Anticommuting sets for the Majorana–Hubbard model on two tetrahedra that share an edge

The γᵢ are Hermitian, with γᵢγⱼ + γⱼγᵢ = 2δᵢⱼ, and act on 8 states, of both fermion parities. A string is a Hermitian product such as iγ₁γ₂, and squares to 1. Enclose the lowest eigenvalue E₀ of
  (a) H = −iγ₁γ₂ − 2iγ₁γ₃ − 2iγ₁γ₄ − 2iγ₂γ₃ − 2iγ₂γ₄ − 2iγ₃γ₄ − 2iγ₃γ₅ − 2iγ₃γ₆ − 2iγ₄γ₅ − 2iγ₄γ₆ − iγ₅γ₆ + 2γ₁γ₂γ₃γ₆ + γ₁γ₃γ₄γ₅ + 2γ₂γ₃γ₅γ₆
  (b) H = −iγ₁γ₂ + iγ₁γ₃ − iγ₁γ₄ + iγ₂γ₃ − iγ₂γ₄ + iγ₃γ₄ + iγ₃γ₅ − iγ₃γ₆ − iγ₄γ₅ − iγ₄γ₆ − iγ₅γ₆ − γ₁γ₂γ₃γ₄ − γ₃γ₄γ₅γ₆

Bounds are rounded outwards (lower ones down, upper ones up). Percentages come from the rounded numbers as printed.

(a) Giving each term its own lowest eigenvalue, E₀ ≥ −25. These terms anticommute:
  iγ₁γ₂ with iγ₁γ₃, iγ₁γ₄, iγ₂γ₃, iγ₂γ₄, γ₁γ₃γ₄γ₅, γ₂γ₃γ₅γ₆
  iγ₁γ₃ with iγ₁γ₄, iγ₂γ₃, iγ₃γ₄, iγ₃γ₅, iγ₃γ₆, γ₂γ₃γ₅γ₆
  iγ₁γ₄ with iγ₂γ₄, iγ₃γ₄, iγ₄γ₅, iγ₄γ₆, γ₁γ₂γ₃γ₆
  iγ₂γ₃ with iγ₂γ₄, iγ₃γ₄, iγ₃γ₅, iγ₃γ₆, γ₁γ₃γ₄γ₅
  iγ₂γ₄ with iγ₃γ₄, iγ₄γ₅, iγ₄γ₆, γ₁γ₂γ₃γ₆, γ₁γ₃γ₄γ₅, γ₂γ₃γ₅γ₆
  iγ₃γ₄ with iγ₃γ₅, iγ₃γ₆, iγ₄γ₅, iγ₄γ₆, γ₁γ₂γ₃γ₆, γ₂γ₃γ₅γ₆
  iγ₃γ₅ with iγ₃γ₆, iγ₄γ₅, iγ₅γ₆, γ₁γ₂γ₃γ₆
  iγ₃γ₆ with iγ₄γ₆, iγ₅γ₆, γ₁γ₃γ₄γ₅
  iγ₄γ₅ with iγ₄γ₆, iγ₅γ₆, γ₂γ₃γ₅γ₆
  iγ₄γ₆ with iγ₅γ₆, γ₁γ₂γ₃γ₆, γ₁γ₃γ₄γ₅, γ₂γ₃γ₅γ₆
  iγ₅γ₆ with γ₁γ₂γ₃γ₆, γ₁γ₃γ₄γ₅
  γ₁γ₂γ₃γ₆ with γ₂γ₃γ₅γ₆
A sum Σ aP of mutually anticommuting strings squares to Σ a², so it is at least −√(Σ a²). Splitting the terms into such groups,
  −2iγ₁γ₃ − 2iγ₂γ₃ − 2iγ₃γ₄ − 2iγ₃γ₅ − 2iγ₃γ₆ ≥ −√(4 + 4 + 4 + 4 + 4) = −2√5
  −2iγ₁γ₄ − 2iγ₄γ₅ ≥ −√(4 + 4) = −2√2
  −2iγ₂γ₄ + 2γ₁γ₂γ₃γ₆ − 2iγ₄γ₆ + 2γ₂γ₃γ₅γ₆ ≥ −√(4 + 4 + 4 + 4) = −4
  γ₁γ₃γ₄γ₅ − iγ₅γ₆ ≥ −√(1 + 1) = −√2
  −iγ₁γ₂ ≥ −1
and E₀ ≥ −5 − 3√2 − 2√5 ≥ −13.7148.

Putting a = ⟨P⟩ gives Σ⟨P⟩² ≤ 1 on any such set. These inequalities can be added with weights, even where the sets overlap. The weighted sets
  1 × {iγ₁γ₂, iγ₁γ₃, iγ₁γ₄}
  1 × {iγ₁γ₂, iγ₂γ₃, iγ₂γ₄, γ₁γ₃γ₄γ₅}
  4 × {iγ₁γ₃, iγ₂γ₃, iγ₃γ₄, iγ₃γ₅, iγ₃γ₆}
  3 × {iγ₁γ₄, iγ₂γ₄, iγ₃γ₄, iγ₄γ₅, iγ₄γ₆}
  1 × {iγ₃γ₅, iγ₄γ₅, iγ₅γ₆}
  1 × {iγ₃γ₆, iγ₄γ₆, iγ₅γ₆, γ₁γ₃γ₄γ₅}
  4 × {iγ₂γ₄, iγ₃γ₄, iγ₄γ₆, γ₁γ₂γ₃γ₆, γ₂γ₃γ₅γ₆}
add up to 2⟨iγ₁γ₂⟩² + 5⟨iγ₁γ₃⟩² + 4⟨iγ₁γ₄⟩² + 5⟨iγ₂γ₃⟩² + 8⟨iγ₂γ₄⟩² + 11⟨iγ₃γ₄⟩² + 5⟨iγ₃γ₅⟩² + 5⟨iγ₃γ₆⟩² + 4⟨iγ₄γ₅⟩² + 8⟨iγ₄γ₆⟩² + 2⟨iγ₅γ₆⟩² + 4⟨γ₁γ₂γ₃γ₆⟩² + 2⟨γ₁γ₃γ₄γ₅⟩² + 4⟨γ₂γ₃γ₅γ₆⟩² ≤ 15. By Cauchy–Schwarz, with each squared coupling divided by its coefficient in that sum,
  ⟨H⟩² ≤ 15·(1/2 + 4/5 + 4/4 + 4/5 + 4/8 + 4/11 + 4/5 + 4/5 + 4/4 + 4/8 + 1/2 + 4/4 + 1/2 + 4/4) = 3321/22,
so E₀ ≥ −12.2864.

For an upper bound, start from the state with iγ₁γ₃ = iγ₄γ₅ = 1, iγ₂γ₆ = −1. With c = cos θ and s = sin θ, U = exp(iθG/2) has U†PU = cP + i·sPG if P anticommutes with G. Apply U in turn for
  G = iγ₁γ₆, c₁ = 21/29, s₁ = −20/29
  G = iγ₁γ₄, c₂ = 12/13, s₂ = −5/13
  G = iγ₁γ₅, c₃ = 12/13, s₃ = 5/13
  G = γ₁γ₂γ₄γ₅, c₄ = 15/17, s₄ = −8/17
Only products of the fixed strings have nonzero means in the starting state, so ⟨iγ₁γ₂⟩ = −s₁c₂c₃ = 2880/4901, ⟨iγ₁γ₃⟩ = c₁c₂c₃c₄ = 45360/83317, ⟨iγ₁γ₄⟩ = c₂s₃ = 60/169, ⟨iγ₂γ₃⟩ = −c₁s₄ = 168/493, ⟨iγ₂γ₄⟩ = s₁s₂ = 100/377, ⟨iγ₃γ₄⟩ = −c₁s₂c₄ = 1575/6409, ⟨iγ₃γ₅⟩ = −c₁c₂s₃c₄ = −18900/83317, ⟨iγ₃γ₆⟩ = −s₁ = 20/29, ⟨iγ₄γ₅⟩ = c₂c₃ = 144/169, ⟨iγ₄γ₆⟩ = −c₁s₂s₄ = −840/6409, ⟨iγ₅γ₆⟩ = −c₁c₂s₃s₄ = 10080/83317, ⟨γ₁γ₂γ₃γ₆⟩ = −c₂c₃ = −144/169, ⟨γ₁γ₃γ₄γ₅⟩ = −c₁c₄ = −315/493, ⟨γ₂γ₃γ₅γ₆⟩ = −c₂s₃ = −60/169. This gives ⟨H⟩ = −2880/4901 − 2·(45360/83317) − 2·(60/169) − 2·(168/493) − 2·(100/377) − 2·(1575/6409) − 2·(−18900/83317) − 2·(20/29) − 2·(144/169) − 2·(−840/6409) − 10080/83317 + 2·(−144/169) − 315/493 + 2·(−60/169) ≤ −9.6318.

Hence −12.2864 ≤ E₀ ≤ −9.6318, a gap of 28% of the trial energy's depth below the spectrum's mean (at 0). Numerically (uncertified) E₀ ≈ −10.1694, so the lower bound has 80% of the slack. In the numerical ground state the sets have Σ⟨P⟩² ≈ 0.85, 0.94, 1.00, 1.00, 0.93, 0.86, 1.00. Equality in the bound would need, among other things, ⟨iγ₃γ₅⟩ ≈ 0.49, ⟨iγ₂γ₄⟩ ≈ 0.31 and ⟨iγ₄γ₆⟩ ≈ 0.31, where that state has −0.20, 0.01 and 0.01.

(b) Term by term, E₀ ≥ −13. These terms anticommute:
  iγ₁γ₂ with iγ₁γ₃, iγ₁γ₄, iγ₂γ₃, iγ₂γ₄
  iγ₁γ₃ with iγ₁γ₄, iγ₂γ₃, iγ₃γ₄, iγ₃γ₅, iγ₃γ₆, γ₃γ₄γ₅γ₆
  iγ₁γ₄ with iγ₂γ₄, iγ₃γ₄, iγ₄γ₅, iγ₄γ₆, γ₃γ₄γ₅γ₆
  iγ₂γ₃ with iγ₂γ₄, iγ₃γ₄, iγ₃γ₅, iγ₃γ₆, γ₃γ₄γ₅γ₆
  iγ₂γ₄ with iγ₃γ₄, iγ₄γ₅, iγ₄γ₆, γ₃γ₄γ₅γ₆
  iγ₃γ₄ with iγ₃γ₅, iγ₃γ₆, iγ₄γ₅, iγ₄γ₆
  iγ₃γ₅ with iγ₃γ₆, iγ₄γ₅, iγ₅γ₆, γ₁γ₂γ₃γ₄
  iγ₃γ₆ with iγ₄γ₆, iγ₅γ₆, γ₁γ₂γ₃γ₄
  iγ₄γ₅ with iγ₄γ₆, iγ₅γ₆, γ₁γ₂γ₃γ₄
  iγ₄γ₆ with iγ₅γ₆, γ₁γ₂γ₃γ₄
Grouping the terms,
  iγ₁γ₃ + iγ₂γ₃ + iγ₃γ₄ + iγ₃γ₅ − iγ₃γ₆ ≥ −√(1 + 1 + 1 + 1 + 1) = −√5
  −iγ₁γ₄ − iγ₂γ₄ − γ₃γ₄γ₅γ₆ ≥ −√(1 + 1 + 1) = −√3
  −γ₁γ₂γ₃γ₄ − iγ₄γ₅ − iγ₄γ₆ ≥ −√(1 + 1 + 1) = −√3
  −iγ₁γ₂ − iγ₅γ₆ ≥ −2 (term by term)
and E₀ ≥ −2 − 2√3 − √5 ≥ −7.7002.

The weighted sets
  1 × {iγ₁γ₂, iγ₁γ₃, iγ₂γ₃}
  1 × {iγ₃γ₅, iγ₃γ₆, γ₁γ₂γ₃γ₄}
  2 × {iγ₁γ₄, iγ₂γ₄, iγ₃γ₄, iγ₄γ₅, iγ₄γ₆}
  1 × {iγ₃γ₅, iγ₃γ₆, iγ₅γ₆}
  1 × {iγ₁γ₃, iγ₂γ₃, γ₃γ₄γ₅γ₆}
add up to ⟨iγ₁γ₂⟩² + 2⟨iγ₁γ₃⟩² + 2⟨iγ₁γ₄⟩² + 2⟨iγ₂γ₃⟩² + 2⟨iγ₂γ₄⟩² + 2⟨iγ₃γ₄⟩² + 2⟨iγ₃γ₅⟩² + 2⟨iγ₃γ₆⟩² + 2⟨iγ₄γ₅⟩² + 2⟨iγ₄γ₆⟩² + ⟨iγ₅γ₆⟩² + ⟨γ₁γ₂γ₃γ₄⟩² + ⟨γ₃γ₄γ₅γ₆⟩² ≤ 6. By Cauchy–Schwarz,
  ⟨H⟩² ≤ 6·(1 + 1/2 + 1/2 + 1/2 + 1/2 + 1/2 + 1/2 + 1/2 + 1/2 + 1/2 + 1 + 1 + 1) = 51,
so E₀ ≥ −√51 ≥ −7.1415.

For an upper bound, start from the state with iγ₁γ₂ = iγ₅γ₆ = 1, iγ₃γ₄ = −1. Apply U for
  G = iγ₂γ₄, c₁ = 4/5, s₁ = 3/5
Then ⟨iγ₁γ₂⟩ = ⟨γ₃γ₄γ₅γ₆⟩ = c₁ = 4/5, ⟨iγ₁γ₃⟩ = ⟨iγ₂γ₄⟩ = ⟨iγ₃γ₅⟩ = ⟨iγ₃γ₆⟩ = ⟨iγ₄γ₅⟩ = ⟨iγ₄γ₆⟩ = 0, ⟨iγ₁γ₄⟩ = s₁ = 3/5, ⟨iγ₂γ₃⟩ = −s₁ = −3/5, ⟨iγ₃γ₄⟩ = −c₁ = −4/5, ⟨iγ₅γ₆⟩ = ⟨γ₁γ₂γ₃γ₄⟩ = 1. This gives ⟨H⟩ = −4/5 − 3/5 − 3/5 − 4/5 − 1 − 1 − 4/5 = −28/5 = −5.6.

Hence −7.1415 ≤ E₀ ≤ −5.6, a gap of 28% of the trial energy's depth below the spectrum's mean (at 0). Numerically E₀ ≈ −5.7002, so the lower bound has 93% of the slack. In the ground state the sets have Σ⟨P⟩² ≈ 0.95, 0.95, 1.00, 0.95, 0.95. Equality in the bound would need, among other things, ⟨iγ₁γ₃⟩ ≈ −0.42, ⟨iγ₂γ₄⟩ ≈ 0.42 and ⟨iγ₃γ₅⟩ ≈ −0.42, where that state has −0.01, 0.01 and −0.01.